A two-dimensional donor in a disc with a magnetic field: hypervirial bounds

In effective atomic units, H = ½(−i∇ + A)² − 1/r acts in the 2D continuum region r < 2, with ψ = 0 at r = 2. The vector potential A_φ = ½r describes a uniform field B = 1. States go as e^(imφ). Use moments of the density to locate E, the second level with m = 0, and its force on the wall at r = R = 2, meaning −∂E/∂R at fixed potential. Levels are counted within that sector.

Bounds, including intermediate ones, are rounded outwards (lower ones down, upper ones up). Gaps come from the printed numbers.

Here ½(m/r + A_φ)² = 0.125r². With r = 2x and e = 8E, u = √r × (radial function) obeys −u″ + Qu = eu, where Q = −(1/4)/x² − 4/x + 4x². Let ∫u² dx = 1 and w = u′(1)². For g(0) = 0, the commutator with g∂ + ∂g gives ⟨Dg⟩ = g(1)w, where Dg = ½g‴ + 2(e − Q)g′ − Q′g. So
  g = x: w = 2e + 4⟨1/x⟩ − 16⟨x²⟩
  g = x²: w = 4e⟨x⟩ + ½⟨1/x⟩ + 12 − 24⟨x³⟩
  g = x³: w = 6e⟨x²⟩ + 4 + 20⟨x⟩ − 32⟨x⁴⟩
  g = x⁴: w = 8e⟨x³⟩ + (27/2)⟨x⟩ + 28⟨x²⟩ − 40⟨x⁵⟩
  g = x⁵: w = 10e⟨x⁴⟩ + 32⟨x²⟩ + 36⟨x³⟩ − 48⟨x⁶⟩
  g = x⁶: w = 12e⟨x⁵⟩ + (125/2)⟨x³⟩ + 44⟨x⁴⟩ − 56⟨x⁷⟩
  g = x⁷: w = 14e⟨x⁶⟩ + 108⟨x⁴⟩ + 52⟨x⁵⟩ − 64⟨x⁸⟩
  g = x⁸: w = 16e⟨x⁷⟩ + (343/2)⟨x⁵⟩ + 60⟨x⁶⟩ − 72⟨x⁹⟩
If Dg > 0 inside and g(1) ≤ 0, the two sides have opposite signs, so no level has that e. Dg is linear in e, so checking two energies excludes all between. The windows below are placed knowing the levels, from local-energy bounds.

g = −18x + 145x² − 454x³ + 775x⁴ − 771x⁵ + 416x⁶ − 93x⁷ has g(1) = 0 and
  x·Dg = e(−36x + 580x² − 2724x³ + 6200x⁴ − 7710x⁵ + 4992x⁶ − 1302x⁷) + 1/2 − 76x + (2765/2)x² − 2684x³ − 5236x⁴ + 22788x⁵ − 35836x⁶ + 37008x⁷ − 23296x⁸ + 5952x⁹.
At e = −8 that is 1/2 + 212x − (6515/2)x² + 19108x³ − 54836x⁴ + 84468x⁵ − 75772x⁶ + 47424x⁷ − 23296x⁸ + 5952x⁹, which stays above 0.17 on 0 < x < 1, coming closest near x = 0.51.
At e = −2 that is 1/2 − 4x + (445/2)x² + 2764x³ − 17636x⁴ + 38208x⁵ − 45820x⁶ + 39612x⁷ − 23296x⁸ + 5952x⁹, which stays above 0.41 on 0 < x < 1, coming closest near x = 0.59.
This excludes −8 ≤ e ≤ −2.

g = −2x + 17x² − 48x³ + 60x⁴ − 35x⁵ + 8x⁶ has g(1) = 0 and
  x·Dg = e(−4x + 68x² − 288x³ + 480x⁴ − 350x⁵ + 96x⁶) + 1/2 + 12x − 150x² + 592x³ − 1168x⁴ + 1888x⁵ − 2400x⁶ + 1680x⁷ − 448x⁸.
At e = 1 that is 1/2 + 8x − 82x² + 304x³ − 688x⁴ + 1538x⁵ − 2304x⁶ + 1680x⁷ − 448x⁸, which stays above 0.47 on 0 < x < 1, coming closest near x = 0.25.
At e = 5 that is 1/2 − 8x + 190x² − 848x³ + 1232x⁴ + 138x⁵ − 1920x⁶ + 1680x⁷ − 448x⁸, which stays above 0.4 on 0 < x < 1, coming closest near x = 0.03.
This excludes 1 ≤ e ≤ 5.

g = −8x + 65x² − 51x³ − 803x⁴ + 2794x⁵ − 3841x⁶ + 2433x⁷ − 589x⁸ has g(1) = 0 and
  x·Dg = e(−16x + 260x² − 306x³ − 6424x⁴ + 27940x⁵ − 46092x⁶ + 34062x⁷ − 9424x⁸) + 1/2 + 576x − (23721/2)x² + 67052x³ − (282077/2)x⁴ + 95392x⁵ + (115245/2)x⁶ − 169452x⁷ + 215096x⁸ − 155712x⁹ + 42408x¹⁰.
At e = 27 that is 1/2 + 144x − (9681/2)x² + 58790x³ − (628973/2)x⁴ + 849772x⁵ − (2373723/2)x⁶ + 750222x⁷ − 39352x⁸ − 155712x⁹ + 42408x¹⁰, which stays above 0.33 on 0 < x < 1, coming closest near x = 0.
At e = 28 that is 1/2 + 128x − (9161/2)x² + 58484x³ − (641821/2)x⁴ + 877712x⁵ − (2465907/2)x⁶ + 784284x⁷ − 48776x⁸ − 155712x⁹ + 42408x¹⁰, which stays above 0.49 on 0 < x < 1, coming closest near x = 0.
This excludes 27 ≤ e ≤ 28.

Local-energy bounds show that the second level is the only one between e = 5 and 27, with the next Δ ≈ 42.5 higher. For each degree of g, linear programs extend chains of excluded windows inwards from those two values until the steps become small, each aimed part of the way to the known level and checked exactly. On what is left, any g with g(1) = 1 puts w between the extremes of Dg.
degree | new windows | e ≥ | e ≤ | gap/Δ | w ≥ | w ≤ | seconds
4 | 0 | 5 | 27 | 0.52 | – | – | 0.05
6 | 2 | 8 | 27 | 0.45 | 27 | 70 | 0.1
8 | 15 | 11.9 | 20.6 | 0.20 | 34 | 52 | 0.4
10 | 28 | 13.3 | 15.3 | 0.047 | 37.4 | 41.2 | 0.7
12 | 16 | 13.6 | 15.0 | 0.033 | 38.0 | 40.5 | 0.6
14 | 16 | 13.86 | 14.72 | 0.020 | 38.3 | 40.1 | 0.8
16 | 2 | 13.88 | 14.70 | 0.019 | 38.4 | 40.0 | 0.3
The best of these give 1.73 ≤ E ≤ 1.84, and the force w/(2R³) = w/16 lies between 2.40 and 2.50.

The eigenfunction has e ≈ 14.26, ⟨1/x⟩ ≈ 4.048, ⟨x⟩ ≈ 0.5403 and ⟨x²⟩ ≈ 0.3473 (uncertified), so the first relation reads w ≈ 28.52 + 16.19 − 5.56 ≈ 39.2.